A quantum dot of 15 unit cubes in two layers

Layer 1:
A · · ·
B C D E
F G H ·

Layer 2:
· · · ·
I J K L
M N O ·

Layers are stacked along z, with x to the right and y up the page. Bound the lowest eigenvalue λ of the continuum −∇² in the union of A to O, with ψ = 0 on its surface. Is the seven-point finite-difference eigenvalue a bound here?

Bounds are rounded outwards (lower ones down, upper ones up). Gaps come from the printed bounds.

Enlarging the dot lowers λ, so the enclosing 4×3×2 box gives λ ≥ π²(1/16 + 1/9 + 1/4) ≥ 4.180. The ball of the same volume 15, with a radius just under 1.5300, lies lower too (Faber–Krahn), so λ ≥ π²/1.5300² ≥ 4.216. Along a wall-to-wall chord of length ℓ, the kinetic energy is at least π²/ℓ² per unit probability. Summed over the axis-parallel chords through a point, 1/ℓ² is 1/16 + 1/9 + 1/4 = 61/144 in B; 1/9 + 1/9 + 1/4 = 17/36 in F; 1/16 + 1/4 + 1/4 = 9/16 in C, D, I, J and K; 1/9 + 1/4 + 1/4 = 11/18 in G, H, M, N and O; 1/16 + 1/4 + 1 = 21/16 in E and L; 1/9 + 1 + 1 = 19/9 in A. So λ ≥ 61π²/144 ≥ 4.180.

A plane section, which costs at least its own lowest level (certified separately), can replace two of the chords. Each cube then pays for its section and for the chord normal to it.

normal | sections and their lower bounds | a cheapest cube | λ ≥
x | ABFIM 4.69; CGJN, DHKO 4.93; EL 12.33 | B: 4.69 + π²/16 | 5.30
y | BCDEIJKL 3.08; FGHMNO 3.56; A 19.73 | B: 3.08 + π²/9 | 4.17
z | ABCDEFGH 3.41; IJKLMNO 3.49 | B: 3.41 + π²/4 | 5.87

The inscribed 3×2×2 box BCDFGHIJKMNO gives λ ≤ 11π²/18 ≤ 6.032. A better trial state mixes the normalized ground states of three boxes, each extended by zero: u₁ on BCDFGHIJKMNO (3×2×2, level 6.032), u₂ on BCDEIJKL (4×1×2, level 12.96) and u₃ on ABF (1×3×1, level 20.84). Where they overlap, (∫uᵢuⱼ, ∫∇uᵢ·∇uⱼ) is (0.534, 2.97) for u₁u₂; (0.174, 0.812) for u₁u₃; (0.103, 0.432) for u₂u₃. These are rounded to the safe side, and ψ = 50u₁ + 2u₂ + u₃ has ∫ψ² ≥ 2629.612 and ∫|∇ψ|² ≤ 15829.608, so λ ≤ 6.020.

Hersch's method gives each shared face its own number p, and adds p∫ψ² over that face to the energy on one side and −p∫ψ² on the other, which changes nothing in total. Each cube then separates into intervals with these Robin coefficients at their ends (∞ at walls), and λ is at least the lowest cube's level. The table gives each interval's two coefficients and its ground state, with rounded constants and coordinates measured within the cube, and adds up the exact levels, each rounded down.

cube | x ends: ground state | y | z | level ≥
A | (∞, ∞): sin(πx) | (−3.72, ∞): sinh(3.72(1−y)) | (∞, ∞): sin(πz) | 9.869 − 13.806 + 9.869 = 5.932
B | (∞, −0.44): sin(1.23x) | (0.01, 3.72): sin(1.25(1−y) + 0.33) | (∞, 0.18): sin(1.68z) | 1.503 + 1.571 + 2.814 = 5.888
C | (0.44, 0.47): cos(0.919x − 0.45) | (0.03, ∞): sin(1.59(1−y)) | (∞, 0.02): sin(1.58z) | 0.844 + 2.527 + 2.507 = 5.878
D | (−0.47, 2.57): sin(0.719(1−x) + 0.27) | (0.23, ∞): sin(1.70(1−y)) | (∞, 0): sin(πz/2) | 0.517 + 2.906 + 2.467 = 5.890
E | (−2.57, ∞): sinh(2.54(1−x)) | (∞, ∞): sin(πy) | (∞, 0): sin(πz/2) | −6.442 + 9.869 + 2.467 = 5.894
F | (∞, −0.64): sin(1.00x) | (∞, −0.01): sin(1.56y) | (∞, −0.02): sin(1.56z) | 1.005 + 2.447 + 2.427 = 5.879
G | (0.64, 0.47): cos(1.00x − 0.57) | (∞, −0.03): sin(1.55y) | (∞, 0): sin(πz/2) | 1.009 + 2.407 + 2.467 = 5.883
H | (−0.47, ∞): sin(1.20(1−x)) | (∞, −0.23): sin(1.41y) | (∞, 0): sin(πz/2) | 1.431 + 1.985 + 2.467 = 5.883
I | (∞, −0.57): sin(1.09x) | (0.07, ∞): sin(1.61(1−y)) | (−0.18, ∞): sin(1.45(1−z)) | 1.184 + 2.605 + 2.093 = 5.882
J | (0.57, 0.48): cos(0.981x − 0.53) | (0.02, ∞): sin(1.58(1−y)) | (−0.02, ∞): sin(1.56(1−z)) | 0.962 + 2.507 + 2.427 = 5.896
K | (−0.48, 2.57): sin(0.705(1−x) + 0.27) | (0.24, ∞): sin(1.71(1−y)) | (0, ∞): cos(πz/2) | 0.497 + 2.924 + 2.467 = 5.888
L | (−2.57, ∞): sinh(2.54(1−x)) | (∞, ∞): sin(πy) | (0, ∞): cos(πz/2) | −6.442 + 9.869 + 2.467 = 5.894
M | (∞, −0.62): sin(1.03x) | (∞, −0.07): sin(1.52y) | (0.02, ∞): sin(1.58(1−z)) | 1.057 + 2.325 + 2.507 = 5.889
N | (0.62, 0.46): cos(0.992x − 0.56) | (∞, −0.02): sin(1.56y) | (0, ∞): cos(πz/2) | 0.984 + 2.427 + 2.467 = 5.878
O | (−0.46, ∞): sin(1.21(1−x)) | (∞, −0.24): sin(1.40y) | (0, ∞): cos(πz/2) | 1.455 + 1.963 + 2.467 = 5.885

Hence λ ≥ 5.878, set by C and N, which beats the planes' 5.87. Subdividing tightens this. Each row below uses the optimal p on its grid for the lower bound, and Rayleigh–Ritz with piecewise triquadratic functions for the upper one. Graded parts grow as 1:3:5 from both ends.

parts per side | numbers p | functions | lower | upper | gap/upper | time
1 | 24 | 53 | 5.886 | 5.999 | 1.9% | 10 ms
2 equal | 276 | 659 | 5.908 | 5.953 | 0.76% | 50 ms
4 equal | 2544 | 6407 | 5.926 | 5.947 | 0.35% | 0.6 s
4 graded | 2544 | 6407 | 5.931 | 5.946 | 0.25% | 0.7 s
6 graded | 8964 | 23003 | 5.9370 | 5.9439 | 0.12% | 8.3 s

On a box, the seven-point Laplacian always underestimates λ. On this region it gives, in floating point:

spacing | inner points | eigenvalue | verdict
1/2 | 53 | 5.7191 | too low
1/3 | 242 | 5.8530 | too low
1/4 | 659 | 5.8975 | too low
1/6 | 2537 | 5.9269 | too low
1/8 | 6407 | 5.9360 | too low

So it is not an upper bound, and these grids don't refute it as a lower one.